Cutting the anion of circumanthracene into fragments: lower bounds in the Hubbard model

The neutral parent is C₄₀H₁₆, with the SMILES c1cc2ccc3cc4cc5ccc6ccc7ccc8cc9cc%10ccc1c1c2c3c2c4c3c5c6c7c8c3c9c2c%101. Its 40 carbons, numbered in that order, have one π orbital each, and the 52 bonds are 1–2–…–40, 1–26, 3–28, 6–29, 8–31, 10–33, 13–34, 16–35, 19–36, 21–38, 23–40, 27–40, 30–39 and 32–37. The Hamiltonian is H = −t Σ hᵢⱼ + U Σ nᵢ↑nᵢ↓, where hᵢⱼ = Σσ (c†ᵢσ cⱼσ + h.c.) hops along a bond. Here t = 1 and U = 6, so energies are in units of t.

We bound E₀, the lowest energy of this finite lattice model with 41 π electrons, using interacting pieces of at most six atoms.

Bounds are rounded outwards (lower ones down, upper ones up, after a tiny safety margin that can shift even round values). Gaps and percentages come from the printed numbers.

From above, the best determinant found gives −11.444 and a matrix-product state of bond dimension 300 gives E₀ ≤ −15.752, with a hopping energy of −38.0. For a lower bound, put xᵢ = nᵢ − 1 and qᵢ = xᵢ²/2. Since Σxᵢ = 1, the on-site terms equal 6Σqᵢ + 3, and any multiple μ(Σxᵢ − 1) can be subtracted. If H is cut into pieces, E₀ is at least the sum of their lowest eigenvalues, each taken over all electron numbers N and spins S (Anderson's bound).

Start with the bonds. Each term is shared equally among those of the 52 pieces that contain it. Here μ = 3, which leaves a constant of 6. Like pieces share a row.

piece | how many | N, S | energy ≥
−h₁₂ + 3(q₁ + q₂) − (3/2)(x₁ + x₂) | 6 | 2, 0 or 3, 1/2 | −1.0001
−h₁,₂₆ + 3q₁ + 2q₂₆ − (3/2)x₁ − x₂₆ | 20 | 2, 0 | −1.1249
−h₃,₂₈ + 2(q₃ + q₂₈) − (x₃ + x₂₈) | 26 | 2, 0 | −1.2361

So E₀ ≥ 6 − 6×1.0001 − 20×1.1249 − 26×1.2361 = −54.6372. The pieces' ground states disagree: ⟨q₃⟩ is 0.122 in {2, 3} but 0.138 in {3, 28} (the symmetry-averaged trial state has 0.089). Moving a little of a term to the piece where it contributes the higher energy raises the sum.

The next table tunes the shares, then adds a free-electron piece that spans the whole graph (its minimum is −Σ|one-electron levels|), and then lets overlapping pieces trade terms Sᵢ·Sⱼ, xᵢxⱼ and longer hops that cancel in the sum. Each entry has its own tuned μ.

pieces | how many | atoms in each | equal | tuned | free piece | trades | gap/hopping energy | seconds
bonds | 52 | 2 | −54.64 | −54.38 | −41.52 | −41.52 | 68% | 2.0
stars (an atom and its neighbours) | 40 | 3–4 | −28.47 | −23.52 | −23.52 | −23.36 | 20% | 2.6
connected triples | 88 | 3 | −34.08 | −30.67 | −30.34 | −30.07 | 38% | 4.7
hexagons | 13 | 6 | −24.93 | −24.73 | −24.73 | −24.70 | 24% | 15
connected sets of four | 174 | 4 | −32.75 | −23.07 | −23.07 | −22.46 | 18% | 74
bonds with all their neighbours | 52 | 4–6 | −27.19 | −21.42 | −21.42 | −20.74 | 13% | 81

For the bonds with all their neighbours, the three steps remove 50%, 0% and 6% of the equal shares' gap. The stars end above the hexagons, although the latter have up to six atoms.

Here is a whole certificate on the stars, with the shares from the column “tuned” rounded. Here μ = 0.7, which leaves a constant of 3.7. Copies are images under the symmetries of H. A piece's slack is its mean in the symmetry-averaged trial state less its bound.

piece | copies | N, S | energy ≥ | slack
−0.5h₁₂ − 0.4h₂₃ + q₁ + 4.2q₂ − 0.1x₁ − 0.3x₂ | 4 | 3, 1/2 | −0.505 | 0.106
−0.6(h₁,₂₆ + h₂₅,₂₆) − 0.5h₂₆,₂₇ + 0.8q₁ + 0.7q₂₅ + 5.7q₂₆ + 0.4q₂₇ − 0.3(x₁ + x₂₅) − 0.6x₂₆ − 0.1x₂₇ | 4 | 5, 1/2 | −0.877 | 0.291
−0.4h₃₄ − 0.5h₄₅ + 4.3q₄ + 1.1q₅ − 0.3x₄ − 0.2x₅ | 4 | 3, 1/2 | −0.492 | 0.103
−0.5(h₃,₂₈ + h₂₇,₂₈ + h₂₈,₂₉) + 0.3(q₃ + q₂₇) + 5q₂₈ + 0.4q₂₉ − 0.1(x₃ + x₂₇ + x₂₉) − 0.4x₂₈ | 4 | 4, 1 | −0.789 | 0.246
−0.5h₄₅ − 0.4h₅₆ + q₄ + 4.2q₅ − 0.1q₆ − 0.1x₄ − 0.3x₅ | 4 | 4, 0 | −0.520 | 0.149
−0.6(h₅₆ + h₆,₂₉) − 0.8h₆₇ + 0.7q₅ + 5.8q₆ + 1.8q₇ + 0.2q₂₉ − 0.2x₅ − 0.6x₆ − 0.3x₇ − 0.1x₂₉ | 4 | 5, 1/2 | −1.050 | 0.264
−0.2(h₆₇ + h₇₈) + 0.1(q₆ + q₈) + 2.5q₇ − 0.1x₇ | 4 | 3, 1/2 | −0.197 | 0.081
−0.4h₆,₂₉ − 0.5(h₂₈,₂₉ + h₂₉,₃₀) + 0.2q₆ + 0.3(q₂₈ + q₃₀) + 5q₂₉ − 0.1(x₆ + x₂₈ + x₃₀) − 0.4x₂₉ | 4 | 5, 1/2 | −0.742 | 0.255
−0.8(h₇₈ + h₈₉) − 0.6h₈,₃₁ + 1.7(q₇ + q₉) + 5.7q₈ + 0.1q₃₁ − 0.3(x₇ + x₉) − 0.7x₈ − 0.1x₃₁ | 2 | 5, 1/2 | −1.215 | 0.365
−0.4h₈,₃₁ − 0.5(h₃₀,₃₁ + h₃₁,₃₂) + 0.1q₈ + 0.3(q₃₀ + q₃₂) + 5.1q₃₁ − 0.1(x₃₀ + x₃₂) − 0.4x₃₁ | 2 | 4, 1 | −0.723 | 0.235
−0.5(h₂₉,₃₀ + h₃₀,₃₁ + h₃₀,₃₉) + 0.4(q₂₉ + q₃₁) + 5.1q₃₀ + 0.3q₃₉ − 0.1(x₂₉ + x₃₁ + x₃₉) − 0.4x₃₀ | 4 | 4, 1 | −0.771 | 0.254

So E₀ ≥ 3.7 − 4×0.505 − 4×0.877 − 4×0.492 − 4×0.789 − 4×0.520 − 4×1.050 − 4×0.197 − 4×0.742 − 2×1.215 − 2×0.723 − 4×0.771 = −23.948. The slacks of all copies add up to 8.196, which is this certificate's gap, and 14% of that lies in the piece on {1, 25, 26, 27} and its images. The best entry in the table of all the cuts gives −20.74 ≤ E₀ ≤ −15.752.